The critical coupling of a well with an algebraic tail in five dimensions

(a) A particle in five dimensions has H = p² − λv, with ħ = 1, v = y³(1 − y) and y = 1/(1 + r²). Enclose the coupling λ₁ above which it has a negative level.
(b) Enclose the coupling λ₁ above which it has a negative level with angular momentum ℓ = 1. The rest is as in (a).
(c) Enclose the coupling λ₁ above which it has a negative level with angular momentum ℓ = 2. The rest is as in (a).

Bounds are rounded outwards (lower ones down, upper ones up). Gaps and percentages come from the rounded numbers as printed.

(a) The lowest state f is radial. Here ∇²f = f″ + 4f′/r, with weight r⁴. Below, f, g, h and both sides of the rule for −∇² carry an unwritten factor y^(3/2), which gives the zero-energy decay. Let G invert f ↦ −∇²f; here −∇² takes yⁿ to (4n + 6)[(n + 5/2)yⁿ⁺² − nyⁿ⁺¹]. Then 1/λ₁ is the top eigenvalue of the positive Birman–Schwinger operator K = Gv. The trace of K is ∫rv dr/3 = 1/36, so λ₁ ≥ 36.

For f > 0 and g = Kf, −∇²g = vf, so Barta's inequality and the Rayleigh quotient of g give inf f/g ≤ λ₁ ≤ ∫vfg/∫vg². Integrals use ∫yⁿ⁺¹/∫yⁿ = (2n + 1)/(2(n + 3)) with that factor squared and the weight, in units of ∫y².

With f = 1, vf = y³ − y⁴ and g = (1/189)h, where h = 2 + 3y − 3y².
  (2 + 3y − 3y²)(f/g − 206/3) = 155/3 − 206y + 206y² = 206(y − 1/2)² + 1/6 ≥ 0
  ∫vfh = 1 + 7/24 − 9/8 + 99/256 = 425/768
  ∫vh² = 2 + 7/3 − 45/16 − 495/256 + 1287/512 − 1287/2048 = 9047/6144
So λ₁ ≥ 206/3 > 68.66 and λ₁ ≤ 189·(425/768)/(9047/6144) = 642600/9047 < 71.03.

So 68.66 ≤ λ₁ ≤ 71.03, a gap of 3.3% of λ₁ itself. Numerically (uncertified) λ₁ ≈ 71.006. On the same scale the lower bounds 36.00 and 68.66 miss it by 49% and 3.3%, and the upper by 0.034%.

(b) Writing ψ = rYf(r), with Y a spherical harmonic, makes f a radial function in 7 dimensions, with ∇²f = f″ + 6f′/r and weight r⁶. Below, f, g, h and both sides of the rule for −∇² carry an unwritten factor y^(5/2), which gives the zero-energy decay. Let G invert f ↦ −∇²f; here −∇² takes yⁿ to (4n + 10)[(n + 7/2)yⁿ⁺² − nyⁿ⁺¹]. The trace of K is ∫rv dr/5 = 1/60, so λ₁ ≥ 60.

Integrals use ∫yⁿ⁺¹/∫yⁿ = (2n + 3)/(2(n + 5)) with that factor squared and the weight, in units of ∫y².

With f = 1, vf = y³ − y⁴ and g = (1/495)h, where h = 2 + 5y − 5y².
  (2 + 5y − 5y²)(f/g − 761/5) = 953/5 − 761y + 761y² = 761(y − 1/2)² + 7/20 ≥ 0
  ∫vfh = 1 + 27/32 − 55/32 + 143/256 = 175/256
  ∫vh² = 2 + 9/2 − 165/64 − 1573/256 + 2925/512 − 5525/4096 = 8771/4096
So λ₁ ≥ 761/5 = 152.2 and λ₁ ≤ 495·(175/256)/(8771/4096) = 198000/1253 < 158.03.

So 152.20 ≤ λ₁ ≤ 158.03, a gap of 3.7% of λ₁ itself. Numerically (uncertified) λ₁ ≈ 157.893. On the same scale the lower bounds 60.00 and 152.20 miss it by 62% and 3.6%, and the upper by 0.087%.

(c) Writing ψ = r²Yf(r), with Y a spherical harmonic, makes f a radial function in 9 dimensions, with ∇²f = f″ + 8f′/r and weight r⁸. Below, f, g, h and both sides of the rule for −∇² carry an unwritten factor y^(7/2), which gives the zero-energy decay. Let G invert f ↦ −∇²f; here −∇² takes yⁿ to (4n + 14)[(n + 9/2)yⁿ⁺² − nyⁿ⁺¹]. The trace of K is ∫rv dr/7 = 1/84, so λ₁ ≥ 84.

Integrals use ∫yⁿ⁺¹/∫yⁿ = (2n + 5)/(2(n + 7)) with that factor squared and the weight, in units of ∫y².

With f = 1, vf = y³ − y⁴ and g = (1/1001)h, where h = 2 + 7y − 7y².
  (2 + 7y − 7y²)(f/g − 1334/5) = 2337/5 − 9338y/5 + 9338y²/5 = (9338/5)(y − 1/2)² + 1/2 ≥ 0
  ∫vfh = 1 + 11/8 − 91/40 + 91/128 = 519/640
  ∫vh² = 2 + 33/5 − 91/80 − 1547/128 + 2499/256 − 2261/1024 = 15003/5120
So λ₁ ≥ 1334/5 = 266.8 and λ₁ ≤ 1001·(519/640)/(15003/5120) < 277.03.

So 266.80 ≤ λ₁ ≤ 277.03, a gap of 3.7% of λ₁ itself. Numerically (uncertified) λ₁ ≈ 276.670. On the same scale the lower bounds 84.00 and 266.80 miss it by 70% and 3.6%, and the upper by 0.13%.